Mean-field theory and entanglement in the XY model in a field on a square

Each site has a spin ½ with Pauli matrices X, Y, Z, and a string is a product of these. Is the lowest energy of a product of single-site states also a lower bound on the lowest eigenvalue E₀?
  (a) H = −X₁X₂ − X₁X₄ − X₂X₃ − X₃X₄ + 3Y₁Y₂ + 3Y₁Y₄ + 3Y₂Y₃ + 3Y₃Y₄ − 2X₁ − 2X₂ − 2X₃ − 2X₄
  (b) H = −X₁X₂ − X₁X₄ − X₂X₃ − X₃X₄ − 3Y₁Y₂ − 3Y₁Y₄ − 3Y₂Y₃ − 3Y₃Y₄ − 5X₁ − 5X₂ − 5X₃ − 5X₄

Bounds are rounded outwards (lower ones down, upper ones up). Percentages come from the rounded numbers as printed.

(a) Such a product, with Bloch vectors (xᵢ, yᵢ, zᵢ), has the energy E = −x₁x₂ − x₁x₄ − x₂x₃ − x₃x₄ + 3y₁y₂ + 3y₁y₄ + 3y₂y₃ + 3y₃y₄ − 2x₁ − 2x₂ − 2x₃ − 2x₄. Each vector has length at most 1, so with one Lagrange multiplier for each site,
  L = 6(x₁² + y₁²) + 6(x₂² + y₂²) + 6(x₃² + y₃²) + 6(x₄² + y₄²) ≤ 24,
and completing the squares gives
  2E + L + 4 = (3/2)(2y₁ + y₂ + y₄)² + (3/2)(y₂ + 2y₃ + y₄)² + 3(y₂ − y₄)² + (1/6)(6x₁ − x₂ − x₄ − 2)² + (1/6)(−x₂ + 6x₃ − x₄ − 2)² + (1/51)(17x₂ − x₄ − 8)² + (24/17)(2x₄ − 1)².
So every product of single-site states, and every mixture of them, has E ≥ −(24 + 4)/2 = −14.

Now allow entanglement, and start from the state with X₁ = X₂ = X₃ = X₄ = 1. With c = cos θ and s = sin θ, U = exp(iθG/2) has U†PU = cP + i·sPG if P anticommutes with G. Apply U in turn for
  G = Y₁Z₂, c₁ = 15/17, s₁ = 8/17
  G = Y₁Z₄, c₂ = 15/17, s₂ = 8/17
  G = Y₂Z₃, c₃ = 4/5, s₃ = 3/5
  G = Y₃Z₄, c₄ = 12/13, s₄ = 5/13
Only products of the fixed strings have nonzero means in the starting state, so ⟨X₁X₂⟩ = ⟨X₃X₄⟩ = c₂c₃ = 12/17, ⟨X₁X₄⟩ = ⟨X₂X₃⟩ = c₁c₄ = 180/221, ⟨Y₁Y₂⟩ = −s₁ = −8/17, ⟨Y₁Y₄⟩ = −s₂c₄ − s₁c₂s₃s₄ = −1992/3757, ⟨Y₂Y₃⟩ = −s₃ = −3/5, ⟨Y₃Y₄⟩ = −s₁s₂s₃c₄ − c₂s₄ = −8679/18785, ⟨X₁⟩ = c₁c₂ = 225/289, ⟨X₂⟩ = c₁c₃ = 12/17, ⟨X₃⟩ = c₃c₄ = 48/65, ⟨X₄⟩ = c₂c₄ − s₁s₂s₃s₄ = 2868/3757. This gives ⟨H⟩ = −12/17 − 180/221 − 180/221 − 12/17 + 3·(−8/17) + 3·(−1992/3757) + 3·(−3/5) + 3·(−8679/18785) − 2·(225/289) − 2·(12/17) − 2·(48/65) − 2·(2868/3757) ≤ −15.2017. That is 8.6% deeper than the bound on products. So mean-field theory gives no lower bound, and every ground state is entangled.

On any set of mutually anticommuting strings P, Σ⟨P⟩² ≤ 1, because the operator Σ⟨P⟩P has the mean Σ⟨P⟩² and squares to that same number. These inequalities can be added with weights. The weighted sets
  2 × {Y₁Y₂, X₁}
  1 × {Y₁Y₂, X₂}
  1 × {X₁X₂, Y₂Y₃}
  1 × {Y₂Y₃, X₂}
  1 × {Y₂Y₃, X₃}
  1 × {X₃X₄, Y₁Y₄}
  2 × {Y₁Y₄, X₄}
  1 × {X₂X₃, Y₃Y₄}
  1 × {X₁X₄, Y₃Y₄}
  1 × {Y₃Y₄, X₃}
add up to ⟨X₁X₂⟩² + ⟨X₁X₄⟩² + ⟨X₂X₃⟩² + ⟨X₃X₄⟩² + 3⟨Y₁Y₂⟩² + 3⟨Y₁Y₄⟩² + 3⟨Y₂Y₃⟩² + 3⟨Y₃Y₄⟩² + 2⟨X₁⟩² + 2⟨X₂⟩² + 2⟨X₃⟩² + 2⟨X₄⟩² ≤ 12. By Cauchy–Schwarz, with each squared coupling divided by its coefficient in that sum,
  ⟨H⟩² ≤ 12·(1 + 1 + 1 + 1 + 9/3 + 9/3 + 9/3 + 9/3 + 4/2 + 4/2 + 4/2 + 4/2) = 288,
so all states have ⟨H⟩ ≥ −12√2 ≥ −16.9706.

Hence −16.9706 ≤ E₀ ≤ −15.2017, a gap of 12% of the trial energy's depth below the spectrum's mean (at 0). Numerically (uncertified) E₀ ≈ −15.5780, so the lower bound has 79% of the slack.

(b) Here E = −x₁x₂ − x₁x₄ − x₂x₃ − x₃x₄ − 3y₁y₂ − 3y₁y₄ − 3y₂y₃ − 3y₃y₄ − 5x₁ − 5x₂ − 5x₃ − 5x₄. With
  L = 7(x₁² + y₁²) + 7(x₂² + y₂²) + 7(x₃² + y₃²) + 7(x₄² + y₄²) ≤ 28,
we have
  2E + L + 20 = (1/7)(7y₁ − 3y₂ − 3y₄)² + (1/7)(−3y₂ + 7y₃ − 3y₄)² + (1/217)(31y₂ − 18y₄)² + (91/31)y₄² + (1/7)(7x₁ − x₂ − x₄ − 5)² + (1/7)(−x₂ + 7x₃ − x₄ − 5)² + (1/329)(47x₂ − 2x₄ − 45)² + (315/47)(x₄ − 1)².
So every product of single-site states has E ≥ −(28 + 20)/2 = −24.

Now allow entanglement, and start from the state with X₁ = X₂ = X₃ = X₄ = 1. Apply U in turn for
  G = Z₁Y₄, c₁ = 24/25, s₁ = −7/25
  G = Y₁Z₂, c₂ = 24/25, s₂ = −7/25
  G = Y₂Z₃, c₃ = 24/25, s₃ = −7/25
  G = Y₃Z₄, c₄ = 24/25, s₄ = −7/25
Then ⟨X₁X₂⟩ = ⟨X₃X₄⟩ = c₁c₃ = 576/625, ⟨X₁X₄⟩ = ⟨X₂X₃⟩ = c₂c₄ = 576/625, ⟨Y₁Y₂⟩ = −s₂ = 7/25, ⟨Y₁Y₄⟩ = −s₁c₄ − c₁s₂s₃s₄ = 113232/390625, ⟨Y₂Y₃⟩ = −s₃ = 7/25, ⟨Y₃Y₄⟩ = −s₁s₂s₃c₄ − c₁s₄ = 113232/390625, ⟨X₁⟩ = c₁c₂ = 576/625, ⟨X₂⟩ = c₂c₃ = 576/625, ⟨X₃⟩ = c₃c₄ = 576/625, ⟨X₄⟩ = c₁c₄ − s₁s₂s₃s₄ = 357599/390625. This gives ⟨H⟩ = −576/625 − 576/625 − 576/625 − 576/625 − 3·(7/25) − 3·(113232/390625) − 3·(7/25) − 3·(113232/390625) − 5·(576/625) − 5·(576/625) − 5·(576/625) − 5·(357599/390625) ≤ −25.5069. That is 6.3% deeper than the bound on products, so the ground state is entangled.

The weighted sets
  5 × {Y₁Y₂, X₁}
  1 × {Y₁Y₂, X₂}
  1 × {X₁X₂, Y₂Y₃}
  4 × {Y₂Y₃, X₂}
  1 × {Y₂Y₃, X₃}
  1 × {X₃X₄, Y₁Y₄}
  5 × {Y₁Y₄, X₄}
  1 × {X₂X₃, Y₃Y₄}
  1 × {X₁X₄, Y₃Y₄}
  4 × {Y₃Y₄, X₃}
add up to ⟨X₁X₂⟩² + ⟨X₁X₄⟩² + ⟨X₂X₃⟩² + ⟨X₃X₄⟩² + 6⟨Y₁Y₂⟩² + 6⟨Y₁Y₄⟩² + 6⟨Y₂Y₃⟩² + 6⟨Y₃Y₄⟩² + 5⟨X₁⟩² + 5⟨X₂⟩² + 5⟨X₃⟩² + 5⟨X₄⟩² ≤ 24. By Cauchy–Schwarz,
  ⟨H⟩² ≤ 24·(1 + 1 + 1 + 1 + 9/6 + 9/6 + 9/6 + 9/6 + 25/5 + 25/5 + 25/5 + 25/5) = 720,
so all states have ⟨H⟩ ≥ −12√5 ≥ −26.8329.

Hence −26.8329 ≤ E₀ ≤ −25.5069, a gap of 5.2% of the trial energy's depth below the spectrum's mean (at 0). Numerically E₀ ≈ −25.6131, so the lower bound has 92% of the slack.